Sums of squares for a spin-½ chain with XXZ, ZXX, ZZ and X terms

Each site n ∈ ℤ has a spin ½, with Pauli matrices Xₙ, Yₙ, Zₙ, and

H = Σₙ [−XₙXₙ₊₁Zₙ₊₂ − ZₙXₙ₊₁Xₙ₊₂ + 1.5 ZₙZₙ₊₁ + 0.25 Xₙ].

Bound the ground-state energy per site, e, by writing H as a constant plus squares.

Bounds are rounded outwards (lower ones down, upper ones up), but values after ≈ are rounded to the nearest. Gaps come from the printed numbers.

Term by term, e ≥ −3.75. Anticommuting terms do better, with a term shared among its translates where that helps: (−X₁X₂Z₃ + 1.5Z₂Z₃ + 0.25X₃)² = 3.3125 and (−(1/3)Z₁X₂X₃ − (1/3)Z₂X₃X₄ − (1/3)Z₃X₄X₅)² = 1/3, so e ≥ −√3.3125 − √(1/3) ≥ −2.398.

A square A†A has a nonnegative mean, and a Pauli string's lies in [−1, 1]. Write ≃ for equality once summed over translates.
A = 11 + 2X₃ + 7Z₂Z₃ − 8X₁X₂Z₃ has A†A = 238 + 44X₃ + 154Z₂Z₃ − 176X₁X₂Z₃ ≃ 238 + 44X₁ + 154Z₁Z₂ − 176X₁X₂Z₃.
B = 7 + 5Z₃Z₄ − 4Z₁X₂X₃ − 4Z₃X₄X₅ has B†B = 106 + 70Z₃Z₄ − 56Z₁X₂X₃ − 56Z₃X₄X₅ ≃ 106 + 70Z₁Z₂ − 112Z₁X₂X₃.
The summand of H is then ≃ (1/176) A†A + (1/112) B†B − 177/77, so e ≥ −177/77 ≈ −2.2987.

A better choice:
C = 8 + X₃ + 6Z₃Z₄ − 4Z₁X₂X₃ − 4Z₃X₄X₅ has C†C = 133 + 16X₃ − 8Z₁X₂ + 96Z₃Z₄ − 64Z₁X₂X₃ − 64Z₃X₄X₅ ≃ 133 + 16X₁ − 8Z₁X₂ + 96Z₁Z₂ − 128Z₁X₂X₃.
D = 9 + X₃ + 6Z₂Z₃ − 4X₁X₂Z₃ − 4X₃X₄Z₅ has D†D = 150 + 18X₃ + 108Z₂Z₃ − 8X₄Z₅ − 72X₁X₂Z₃ − 72X₃X₄Z₅ ≃ 150 + 18X₁ − 8X₁Z₂ + 108Z₁Z₂ − 144X₁X₂Z₃.
The summand of H is then ≃ (1/128) C†C + (1/144) D†D − 799/384 + (1/18) X₁Z₂ + (1/16) Z₁X₂, so e ≥ −799/384 − 1/18 − 1/16 = −2533/1152 ≈ −2.1988.

A better choice:
E = 5 − 12iX₂Y₃ − 2iY₂X₃ − 3Z₂Z₃ + 9Z₃Z₄ − 5X₁X₃ − Z₁X₂X₃ − 7Z₁Y₂Y₃ has E†E = 338 + 164Z₁Z₂ + 4Z₂Z₃ + 90Z₃Z₄ − 50X₁X₃ + 4Z₁Z₃ − 54Z₂Z₄ − 120X₁X₂Z₃ + 70Y₁Y₂Z₃ − 52Z₁X₂X₃ − 76Z₁Y₂Y₃ − 216X₂X₃Z₄ + 36Y₂Y₃Z₄ ≃ 338 + 258Z₁Z₂ − 50X₁X₃ − 50Z₁Z₃ − 336X₁X₂Z₃ + 106Y₁Y₂Z₃ − 52Z₁X₂X₃ − 76Z₁Y₂Y₃.
F = 6 + 4X₃ + iX₁Y₂ + 4iY₁X₂ + 3Z₂Z₃ + 6X₁X₃ − 5X₁X₂Z₃ − 3iY₁Z₂X₃ has F†F = 148 + 48X₁ + 48X₃ + 44Z₁Z₂ + 46Z₂Z₃ + 72X₁X₃ + 18Y₁Y₃ + 40Z₁Z₃ − 54X₁X₂Z₃ − 24Y₁Y₂Z₃ − 42Z₁X₂X₃ − 30Z₁Y₂Y₃ ≃ 148 + 96X₁ + 90Z₁Z₂ + 72X₁X₃ + 18Y₁Y₃ + 40Z₁Z₃ − 54X₁X₂Z₃ − 24Y₁Y₂Z₃ − 42Z₁X₂X₃ − 30Z₁Y₂Y₃.
G = 6 + 12iX₂Y₃ + 4iY₂X₃ − 4Z₂Z₃ + 2Z₃Z₄ − 9Z₁Z₃ − 3Z₁X₂X₃ − 7X₂X₃Z₄ + 5iY₂Z₃X₄ has G†G = 380 + 96Z₁Z₂ + 48Z₂Z₃ + 192Z₃Z₄ − 36Z₁Z₃ − 40X₂X₄ − 20Y₂Y₄ + 40Z₂Z₄ + 6Z₁Z₄ − 252Z₁X₂X₃ + 48Z₁Y₂Y₃ − 36X₂X₃Z₄ − 72Y₂Y₃Z₄ − 120Z₂X₃X₄ + 70Z₂Y₃Y₄ ≃ 380 + 336Z₁Z₂ − 40X₁X₃ − 20Y₁Y₃ + 4Z₁Z₃ + 6Z₁Z₄ − 36X₁X₂Z₃ − 72Y₁Y₂Z₃ − 372Z₁X₂X₃ + 118Z₁Y₂Y₃.
The summand of H is then ≃ 0.0022 E†E + 0.0026 F†F + 0.00208 G†G − 1.9188 + 0.0004 X₁ − 0.00048 Z₁Z₂ + 0.006 X₁X₃ − 0.0052 Y₁Y₃ − 0.00232 Z₁Z₃ − 0.01248 Z₁Z₄ − 0.04552 X₁X₂Z₃ − 0.02104 Y₁Y₂Z₃ − 0.00264 Z₁X₂X₃ − 0.00024 Z₁Y₂Y₃, so e ≥ −2.01512, after subtracting the sizes of the leftover strings.

Matrix-product states of bond dimension χ give e ≤ −1.601 (χ = 2), −1.654 (χ = 4) and −1.668 (χ = 8 to 32). From its unrounded means, the best has ⟨E†E⟩ = 34, ⟨F†F⟩ = 42.46 and ⟨G†G⟩ = 41. With their weights these contribute 0.075 + 0.110 + 0.085 = 0.270 to its excess of about 0.347 over −2.01512, and the leftover strings the rest. The best product state found has −1.510, which puts the correlation energy at about 0.158. Gaps to −1.668 below are fractions of that.

A semidefinite program finds the best squares built from all strings, of limited length, in a window of sites, with leftover terms of H bounded by their size:

most factors | most sites spanned | window | strings | e ≥ | gap | time
1 | 1 | 4 | 13 | −3.515 | 12× | 0.01 s
1 | 1 | 12 | 37 | −3.513 | 12× | 0.02 s
2 | 2 | 4 | 40 | −2.024 | 225% | 0.02 s
2 | 2 | 10 | 112 | −1.983 | 199% | 0.3 s
2 | 3 | 6 | 100 | −1.851 | 116% | 0.3 s
3 | 3 | 4 | 112 | −1.905 | 150% | 0.2 s
3 | 3 | 6 | 208 | −1.757 | 56% | 2 s
2 | 3 | 10 | 184 | −1.842 | 110% | 2 s

So −1.757 ≤ e ≤ −1.668. The lower bound comes from the row (3, 3, 6), by a separate certificate that is not printed. The row (2, 3, 6) falls from −1.851 to −1.906 when the squares may not use Xₙ anywhere, −1.866 without YₙXₙ₊₁, −1.866 without XₙYₙ₊₁, −1.866 without XₙZₙ₊₁, −1.866 without ZₙXₙ₊₁, −1.864 without YₙZₙ₊₁, −1.864 without ZₙYₙ₊₁ and −1.862 without ZₙZₙ₊₁. Other strings, which it uses no more than these, were not tested.

uncertified mean | best row's optimum | trial state
XₙXₙ₊₁Zₙ₊₂ | 0.420 | 0.332
ZₙXₙ₊₁Xₙ₊₂ | 0.420 | 0.332
ZₙZₙ₊₁ | −0.594 | −0.637
Xₙ | −0.103 | −0.196
XₙXₙ₊₂ | −0.093 | −0.038
YₙYₙ₊₂ | 0.164 | 0.104
ZₙZₙ₊₂ | 0.286 | 0.383
ZₙZₙ₊₃ | 0.067 | −0.110
YₙYₙ₊₁Zₙ₊₂ | 0.259 | 0.221